The first electron miniband of a nonpolar ZnO/MgZnO superlattice with five layers in 8.3 nm

At zero in-plane momentum, an electron's envelope u(z) has H = −(d/dz) p (d/dz) + V, with p = (38.1/m) meV nm² for a relative mass m. These model layers repeat without end:

layer | material | d (nm) | V (meV) | m
1 | Mg0.3Zn0.7O | 0.5 | 420 | 0.3
2 | ZnO | 3 | 0 | 0.24
3 | Mg0.1Zn0.9O | 1 | 140 | 0.26
4 | Mg0.3Zn0.7O | 0.8 | 420 | 0.3
5 | ZnO | 3 | 0 | 0.24

Enclose miniband 1 for all Bloch vectors, in meV.

All bounds are rounded outwards (lower ones down, upper ones up). Widths, gaps and percentages come from the printed bounds.

A free (Neumann) cut lets u jump, so it can only lower the levels. A hard (Dirichlet) one forces u = 0, and can only raise them. Neither leaves any dependence on the Bloch vector. Cutting all five interfaces leaves boxes with levels V + p(jπ/d)², from j = 0 if free and j = 1 if hard. Here p ≈ 127.0, 158.8, 146.5, 127.0, 158.8 and pπ²/d² ≈ 5014, 174.1, 1446, 1958, 174.1. Rounded outwards, the free levels start 0, 0 and the hard ones 175, 175.

Cutting through the middles of layers 1 and 4 leaves two wells.

between layers | lowest free levels ≥ | lowest hard levels ≤
1 and 4 | 50.4, 206.2 | 84.9, 324.5
4 and 1 | 51.9 | 113.5

Sorted, these put miniband 1 in [50.4, 84.9] and miniband 2 above 51.9, which doesn't separate them.

Each level is certified by a count. A layer's solution with end values u and w gives ⟨H − E⟩ = a(u² + w²) − 2buw, where q = √(|E − V|/p), a = pq cot qd and b = pq/sin qd (hyperbolic if E < V). Adding these forms gives an exact Schur complement, a cyclic matrix in which neighbouring interfaces couple by −b (the last by +b if u is antiperiodic). So the levels below E number Σ ⌊qd/π⌋, over layers with E > V, plus that matrix's negative pivots (Wittrick–Williams).

By Floquet theory the bottom of miniband 1 is the first periodic level. At E = 51.8, with p and q unrounded in the later columns:

layer | E − V | q | qd | a | b
1 | −368.2 | 1.7027 | 0.851 | 312.592 | 225.727
2 | 51.8 | 0.5712 | 1.714 | −13.046 | 91.616
3 | −88.2 | 0.7758 | 0.776 | 174.823 | 132.809
4 | −368.2 | 1.7027 | 1.362 | 246.602 | 118.537
5 | 51.8 | 0.5712 | 1.714 | −13.046 | 91.616

From the interface before layer 1, the diagonal is 299.546, 299.546, 161.777, 421.425, 233.556 and the corner entry −91.616. These rounded entries have pivots 300, 129, 96.9, 239, 0.42, of the same signs as the exact ones, so the count is 0 + 0 = 0 and the bottom is above 51.8.

The top of miniband 1 is the first antiperiodic level. At E = 58.7:

layer | E − V | q | qd | a | b
1 | −361.3 | 1.6867 | 0.843 | 311.54207 | 226.21530
2 | 58.7 | 0.6081 | 1.824 | −25.00398 | 99.71872
3 | −81.3 | 0.7449 | 0.745 | 172.68630 | 133.81697
4 | −361.3 | 1.6867 | 1.349 | 245.11796 | 119.15415
5 | 58.7 | 0.6081 | 1.824 | −25.00398 | 99.71872

From the interface before layer 1, the diagonal is 286.53809, 286.53809, 147.68232, 417.80426, 220.11398 and the corner entry 99.71872. These rounded entries have pivots 287, 108, 55.6, 95.5, −0.011, of the same signs as the exact ones, so the count is 0 + 1 = 1 and the top is below 58.7.

Bisecting on the same count gives the levels for each choice of cut:

cut at | bottom ≥ | top ≤ | excess over the last row's width | time
every interface | 0 | 175 | 2440% | –
every barrier | 50.4 | 84.9 | 401% | 0.2 s
middle of layer 1 only | 50.6 | 78.9 | 311% | 78 ms on average
middle of layer 2 only | 51.6 | 75.4 | 245% | –
middle of layer 3 only | 42.0 | 63.3 | 209% | –
middle of layer 4 only | 51.17 | 58.78 | 10% | –
middle of layer 5 only | 49.0 | 65.1 | 134% | –
no cut | 51.81 | 58.70 | – | 64 ms

The free cut in layer 1 loses about 1.2 at the bottom. Adding γu² just after it and subtracting γu² just before it changes nothing in the uncut crystal, but makes the bound 51.49 at γ = 8.4, 51.81 at γ = 17 and 50.30 at γ = 33 meV nm. These γ are chosen from the uncut crystal's edge state, as about half, once and twice its p(du/dz)/u ≈ 16.7 there.

With no cut, the bottom is also at most 51.82 and the top at least 58.69, so the width lies in [6.87, 6.89]. Miniband 2 starts in [82.88, 82.89], so the gap above lies in [24.18, 24.20].